Charge transfer with five strictly correlated electrons on 9 sites of a triangular lattice

A finite lattice model has five electrons, at most one per site. Along two unit vectors at 60°, the sites are A (0,0), B (1,0), C (0,1), D (1,1), E (7,0), F (6,1), G (7,1), H (5,2), J (6,2):

  A B           E
   C D         F G
              H J

The screened pair energy 120 exp(−r/5)/r is rounded to w = 98, 49, 40, 10, 9, 8, 7, 6, 6, 5, 4, 4, 4 at squared distances r² = 1, 3, 4, 21, 25, 28, 31, 36, 39, 43, 49, 52, 57. For 0 ≤ x ≤ 0.75 the mean occupations are ρ = A 1 − x, B 0.95, C 1 − x, D 0.95, E 0.2 + x, F 0.25, G 0.2, H 0.25 + x, J 0.2. A plan is a mixture of configurations (lists of occupied sites) with these means, and V(x) is the least mean repulsion of any plan.

The pair energies are
   B  C  D E  F  G  H  J
A 98 98 49 4  5  4  6  4
B    98 98 6  7  5  8  6
C       98 5  6  4  7  5
D          7  9  6 10  7
E            98 98 40 49
F               98 98 98
G                  49 98
H                     98

Lower bounds. For a potential u on the sites, let c be the least of repulsion minus summed u over the 126 configurations. Averaging over a plan gives V(x) ≥ c + Σ u_i ρ_i(x), a line of slope u_E + u_H − u_A − u_C. Each u below is optimal at the stated x, and a configuration that attains c is in brackets.
1. At x = 0, u = (196, 249, 247, 203, 3, 8, 0, 12, 3) has c = 561 − 898 = −337 (ABCDE) and Σuρ = 878.6 − 428x, so V ≥ 541.6 − 428x.
2. At x = 0.75, u = (5, 60, 56, 64, 0, 60, 6, 14, 8) has c = 326 − 143 = 183 (ABDEH) and Σuρ = 200.1 − 47x, so V ≥ 383.1 − 47x.
3. Lines 1 and 2 cross at x ≈ 0.42, where u = (143, 196, 194, 150, 0, 53, 6, 7, 9) has c = 566 − 736 = −170 (ABCDF) and Σuρ = 683.7 − 330x, so V ≥ 513.7 − 330x.
4. Lines 1 and 3 cross at x ≈ 0.28, where u = (182, 235, 233, 189, 0, 14, 6, 7, 9) has c = 566 − 853 = −287 (ABCDF) and Σuρ = 826.05 − 408x, so V ≥ 539.05 − 408x.
5. Lines 2 and 3 cross at x ≈ 0.46, where u = (57, 110, 108, 64, 0, 53, 6, 7, 9) has c = 370 − 282 = 88 (ABCEH) and Σuρ = 348.3 − 158x, so V ≥ 436.3 − 158x.
6. Lines 1 and 4 cross at x ≈ 0.13, where u = (193, 246, 244, 200, 0, 14, 6, 18, 9) has c = 566 − 897 = −331 (ABCDF) and Σuρ = 871.7 − 419x, so V ≥ 540.7 − 419x.
7. Lines 3 and 4 cross at x ≈ 0.33, where u = (182, 235, 233, 189, 0, 53, 6, 46, 48) has c = 566 − 892 = −326 (ABCDF) and Σuρ = 853.35 − 369x, so V ≥ 527.35 − 369x.
8. Lines 2 and 5 cross at x ≈ 0.48, where u = (8, 61, 59, 64, 0, 53, 6, 7, 9) has c = 326 − 140 = 186 (ABDEH) and Σuρ = 203.75 − 60x, so V ≥ 389.75 − 60x.
9. Lines 2 and 8 cross at x ≈ 0.51, where u = (6, 61, 57, 64, 0, 60, 6, 14, 9) has c = 326 − 145 = 181 (ABDEH) and Σuρ = 203.25 − 49x, so V ≥ 384.25 − 49x.
10. Lines 2 and 9 cross at x ≈ 0.58, where u = (6, 61, 57, 65, 0, 61, 6, 15, 9) has c = 326 − 147 = 179 (ABDEH) and Σuρ = 204.7 − 48x, so V ≥ 383.7 − 48x.

Upper bounds. At both ends, and wherever the highest line changes, a plan attains it:
x = 0: 0.25 ABCDF + 0.2 ABCDG + 0.2 ABCDJ + 0.15 ABCDH + 0.1 ABCDE + 0.05 ABCEH + 0.05 ACDEH costs 0.25·566 + 0.2·558 + 0.2·561 + 0.15·570 + 0.1·561 + 0.05·370 + 0.05·324 = 541.6.
Lines 1 and 6, x = 0.9/9 = 0.1: 0.25 ABCDF + 0.2 ABCDG + 0.2 ABCDJ + 0.1 ABDEH + 0.1 BCDEH + 0.05 ABCDH + 0.05 ABCEH + 0.05 ACDEH costs 0.25·566 + 0.2·558 + 0.2·561 + 0.1·326 + 0.1·377 + 0.05·570 + 0.05·370 + 0.05·324 = 498.8.
Lines 6 and 4, x = 1.65/11 = 0.15: 0.25 ABCDF + 0.2 ABCDJ + 0.15 ABCDG + 0.15 ABDEH + 0.1 BCDEH + 0.05 ABCEH + 0.05 ACDEH + 0.05 BCDGH costs 0.25·566 + 0.2·561 + 0.15·558 + 0.15·326 + 0.1·377 + 0.05·370 + 0.05·324 + 0.05·383 = 477.85.
Lines 4 and 7, x = 11.7/39 = 0.3: 0.25 ABCDF + 0.25 ABDEH + 0.2 BCDGH + 0.1 BCDEJ + 0.05 ABCDJ + 0.05 ABCEH + 0.05 ABDEJ + 0.05 ACDEH costs 0.25·566 + 0.25·326 + 0.2·383 + 0.1·379 + 0.05·561 + 0.05·370 + 0.05·328 + 0.05·324 = 416.65.
Lines 7 and 3, x = 13.65/39 = 0.35: 0.35 ABDEH + 0.2 ABCDF + 0.2 BCDGH + 0.15 BCDEJ + 0.05 ABCFJ + 0.05 ACDEH costs 0.35·326 + 0.2·566 + 0.2·383 + 0.15·379 + 0.05·425 + 0.05·324 = 398.2.
Lines 3 and 5, x = 77.4/172 = 0.45: 0.35 ABDEH + 0.2 BCDEH + 0.1 ABDFJ + 0.1 BCDFG + 0.1 BCDGH + 0.05 ABCFJ + 0.05 ACDEH + 0.05 BCDEJ costs 0.35·326 + 0.2·377 + 0.1·381 + 0.1·429 + 0.1·383 + 0.05·425 + 0.05·324 + 0.05·379 = 365.2.
Lines 5 and 8, x = 46.55/98 = 0.475: 0.35 ABDEH + 0.2 BCDEH + 0.125 ABDFJ + 0.125 BCDFG + 0.075 BCDGH + 0.05 ACDEH + 0.05 BCEHJ + 0.025 BCDEJ costs 0.35·326 + 0.2·377 + 0.125·381 + 0.125·429 + 0.075·383 + 0.05·324 + 0.05·322 + 0.025·379 = 361.25.
Lines 8 and 9, x = 5.5/11 = 0.5: 0.35 ABDEH + 0.25 BCDEH + 0.15 BCDFG + 0.1 ABDFJ + 0.05 ADEHJ + 0.05 BCDGH + 0.05 BCEHJ costs 0.35·326 + 0.25·377 + 0.15·429 + 0.1·381 + 0.05·274 + 0.05·383 + 0.05·322 = 359.75.
Lines 9 and 10, x = 0.55: 0.35 ABDEH + 0.2 BCDEH + 0.15 BCDFG + 0.1 BDEHJ + 0.05 ABDFJ + 0.05 ADEHJ + 0.05 BCDGH + 0.05 BCEFH costs 0.35·326 + 0.2·377 + 0.15·429 + 0.1·329 + 0.05·381 + 0.05·274 + 0.05·383 + 0.05·373 = 357.3.
Lines 10 and 2, x = 0.6: 0.35 ABDEH + 0.15 BCDEH + 0.15 BCDFG + 0.15 BDEHJ + 0.05 ADEHJ + 0.05 BCDGH + 0.05 BCEFH + 0.05 BDEFH costs 0.35·326 + 0.15·377 + 0.15·429 + 0.15·329 + 0.05·274 + 0.05·383 + 0.05·373 + 0.05·381 = 354.9.
x = 0.75: 0.2 ABDEH + 0.2 BDEFH + 0.15 BCDEH + 0.15 BDEGH + 0.15 BDEHJ + 0.05 ADEHJ + 0.05 BCDGH + 0.05 BCEFH costs 0.2·326 + 0.2·381 + 0.15·377 + 0.15·327 + 0.15·329 + 0.05·274 + 0.05·383 + 0.05·373 = 347.85.
Mixing neighbouring plans attains it in between, so V is exact throughout. Its greatest sag below its end-to-end chord is 60.15, and relative to that the largest gap was 21% with 2 lines, 5.2% with 3, 3.3% with 4, 1.6% with 5 or 6, 0.70% with 7, 0.21% with 8 and 0.042% with 9.

At a kink two potentials are optimal, so their difference stops a combination of counts n from fluctuating:
x | slope | in every optimal plan
0.1 | −428 → −419 | n(FGHJ) = 1
0.15 | −419 → −408 | n(EFGJ) = 1
0.3 | −408 → −369 | n(FHJ) = 1
0.35 | −369 → −330 | n(EFG) = 1
0.45 | −330 → −158 | n(ABCD) = 3
0.475 | −158 → −60 | n(ABC) = 2
0.5 | −60 → −49 | 7n(FH) − 2n(AC) = 5
0.55 | −49 → −48 | n(DFH) = 2
0.6 | −48 → −47 | n(EG) = 1
For any bias b between −330 and −158, V(x) − bx is least at x = 0.45.